Temple and Schur bounds for Mn₄ as a centred triangle

Sites 1, 3, 4 are Mn³⁺ (s = 2); site 2 is Mn²⁺ (s = 5/2). H = Σ J Sᵢ·Sⱼ over 6 bonds (model values, cm⁻¹):
J = 15 on 3–4
J = 10 on 1–2
J = −8 on 1–3, 1–4
J = 4 on 2–3, 2–4
Bound E(S), the lowest energy of total spin S, and find the ground state's spin.

Bounds are rounded outwards (lower ones down, upper ones up), and the squared elements w and the terms of Schur's sum are rounded up. Errors and differences come from the printed numbers.

With S(…) summing spins, H is H₀ = 15 S₃·S₄ − 8 S₁·S(3,4) + 4 S(1,3,4)·S₂ plus V = 6 S₁·S₂. If S(3,4) and S(1,3,4) have spins a and b, H₀ has Kambe's levels ε = 11.5 a(a+1) − 6 b(b+1) + 2 S(S+1) − 83.5. Also 6 S₁·S₂ ≥ −6×2×(5/2 + 1) = −42.

By Weyl, a sector's nth level is at least its nth ε − 42; ρ is this bound for n = 2. Its first Kambe state has ⟨H⟩ = η ≥ E, where each bond of V adds J × projection factors × the dot product of the groups it joins. V's squared elements w to other states follow from 6j symbols, and only nonzero ones are listed. Temple gives E ≥ η − Σw/(ρ − η) if η < ρ. The Schur complement gives E ≥ L if L < ρ and Σ w/(ε − 42 − L) ≤ η − L.

S = 1/2, 9 multiplets: (a, b) = (1, 3) at ε = −131, (0, 2) at −118, (1, 2) at −95, (2, 3) at −85, …
  η = −131 + 6×(2/3)×(−10) = −171, and ρ = −160.
  To (1, 2) at −95: w = 6²×7/18 = 14
  Temple: E ≥ −171 − 14/11 ≥ −172.273.
  Schur: L = −171.407 works, as 14/34.407 ≤ 0.4069 ≤ 0.407.

S = 3/2, 15 multiplets: (a, b) = (2, 4) at ε = −127, (1, 3) at −125, (0, 2) at −112, (1, 2) at −89, …
  η = −127 + 6×(1/2)×(−25/2) = −164.5, and ρ = −167.
  To (2, 3) at −79: w = 6²×135/112 < 43.4
  Temple fails, as η ≥ ρ.
  Schur: L = −167.001 works, as 43.4/46.001 ≤ 0.9435 ≤ 2.501. Only L < ρ stops L from rising, although V doesn't couple the first state to the second.

Diagonalization certifies −171.33867 ≤ E(1/2) ≤ −171.33866. Errors from that upper end, relative to η − E ≈ −171 + 171.33866 = 0.33866, with Schur and Ritz keeping the lowest Kambe states exactly:
  Weyl: ≥ −173 (491%)
  Temple: ≥ −172.273 (276%)
  1 to 2 states: ≥ −171.407 (20%), ≤ −171 (100%)
  3 states: ≥ −171.33867 (<0.01%), ≤ −171.33866 (<0.01%)
Second-order perturbation theory, −171 − 14/36 ≈ −171.389, is too low by 15% of η − E.

For other spins Weyl gives E(5/2) ≥ −159 from (2, 4), E(7/2) ≥ −145 from (2, 4), E(9/2) ≥ −127 from (2, 4), and no less for the rest. So S = 1/2 is lowest, by between −167.001 + 171.33866 = 4.33766 and −164.5 + 171.33867 = 6.83867 cm⁻¹.